Bounds on the pair-binding energy of a pentagonal prism in the attractive Hubbard model

The 10 sites have one orbital each, and the 15 bonds are 1–2–3–4–5, 6–7–8–9–10, 1–5, 1–6, 2–7, 3–8, 4–9, 5–10 and 6–10. The Hamiltonian is H = −t Σ hᵢⱼ + U Σ nᵢ↑nᵢ↓, where hᵢⱼ = Σσ (c†ᵢσ cⱼσ + h.c.) hops along a bond. Here t = −1 and U = −6, so energies are in units of |t|.

E(N) is the lowest energy of this finite lattice model with N electrons and any spin. We bound Δ = E(6) + E(4) − 2E(5).

Bounds are rounded outwards (lower ones down, upper ones up). Differences and percentages come from the printed numbers.

The one-electron levels are −2.618 (twice), −0.618 (twice), −0.382 (twice), 1, 1.618 (twice) and 3, so five free electrons leave an open shell, with one in the two orbitals at −0.618.

energy | N = 4 | N = 5 | N = 6 | second difference
free electrons | −10.472 | −11.090 | −11.708 | 0.000
least interaction energy | −12 | −12 | −18 | −6
best determinant found (upper bounds) | −14.138 | −16.528 | −21.032 | −2.114
Lanczos vector (upper bounds) | −15.683 | −17.640 | −22.574 | −2.977

The Lanczos vectors have spins 0, 1/2 and 0. To prove Δ < 0, a lower bound on E(5) must exceed the mean of its neighbours' upper bounds, −19.1285. For each N we minimize ⟨H⟩ over moments for which ⟨A†B⟩ is a positive semidefinite matrix and ⟨A†(Σnᵢ − N)⟩ = 0, averaging over the 20 permutations of the sites that preserve H, and verify the dual solution in interval arithmetic. For N = 5 every multiplet has a member with total Sᶻ = ½, so that is fixed too. Rung 0 draws A and B from 1, cᵢσ, nᵢ, nᵢ↑nᵢ↓, cᵢ↑cᵢ↓ and the spins Sᵢ, and each later rung adds a family, all together with adjoints, spin-rotated images and i ↔ j.

rung | added | most moments | seconds | E(4) ≥ | E(5) ≥ | E(6) ≥ | Δ ≥ | Δ ≤
0 | – | 53 | 0.1 | −22.473 | −23.091 | −29.709 | −16.902 | 7.925
1 | nᵢ↓cᵢ↑ on the 10 sites | 73 | 0.2 | −16.416 | −19.452 | −23.735 | −4.871 | 0.647
2 | c†ⱼ↓cᵢ↑cᵢ↓ on the 15 bonds | 172 | 0.3 | −16.339 | −19.232 | −23.627 | −4.686 | 0.207
3 | nᵢcⱼ↑ on the 15 bonds | 331 | 0.8 | −15.873 | −18.427 | −22.982 | −3.575 | −1.403
4 | c†c and cc on all 45 pairs (the D, Q and G conditions) | 708 | 4.5 | −15.814 | −18.226 | −22.854 | −3.388 | −1.805
5 | c†ₖ↓cᵢ↑cᵢ↓ on the 20 pairs i, k two bonds apart | 968 | 5.6 | −15.787 | −18.181 | −22.805 | −3.312 | −1.895
6 | nᵢcₖ↑ on the 20 pairs i, k two bonds apart | 1226 | 10 | −15.770 | −18.141 | −22.761 | −3.251 | −1.975
7 | Sᶻᵢcⱼ↑ + S⁻ᵢcⱼ↓ on the 15 bonds | 1579 | 15 | −15.755 | −18.107 | −22.738 | −3.213 | −2.043

Rung 3 is the first to prove Δ < 0, so no chemical potential makes N = 5 the ground state. Moving one electron between two separate copies that hold 5 each lowers their total energy by 2.043 to 3.213. The last brackets on the three energies are 0.072, 0.467 and 0.164 wide, which makes that on Δ 1.170 wide, or 39% of the trial states' |Δ|.

Rung 7 gives these bounds when it is told less about the sector. With only the mean number fixed, it admits an equal mixture of 4 and 6 electrons, so no list of operators could prove Δ < 0.

rung 7 with | E(4) ≥ | E(5) ≥ | E(6) ≥ | Δ ≥ | Δ ≤
no condition on Sᶻ | −15.755 | −19.313 | −22.738 | −3.213 | 0.369
only ⟨Σnᵢ⟩ = N | −15.755 | −19.314 | −22.738 | −3.213 | 0.371

These are some of the last rung's uncertified moments, with the symmetry-averaged trial states' in brackets.

moment | N = 4 | N = 5 | N = 6
⟨n₁⟩ | 0.400 (0.400) | 0.500 (0.500) | 0.600 (0.600)
Σ⟨nᵢ↑nᵢ↓⟩ | 1.432 (1.423) | 1.641 (1.555) | 2.396 (2.395)

Around other electron numbers, rung 7 gives:

N | E(N) ≥ | E(N) ≤ | Δ ≥ | trial Δ | Δ ≤
2 | −7.944 | −7.943 | – | – | –
3 | −10.641 | −10.631 | −2.437 | −2.364 | −2.344
4 | −15.755 | −15.683 | 2.618 | 3.095 | 3.239
5 | −18.107 | −17.640 | −3.213 | −2.977 | −2.043
6 | −22.738 | −22.574 | 2.143 | 3.243 | 3.571
7 | −24.898 | −24.265 | −3.580 | −3.207 | −1.941
8 | −29.372 | −29.163 | 1.998 | 3.371 | 3.789
9 | −31.430 | −30.690 | – | – | –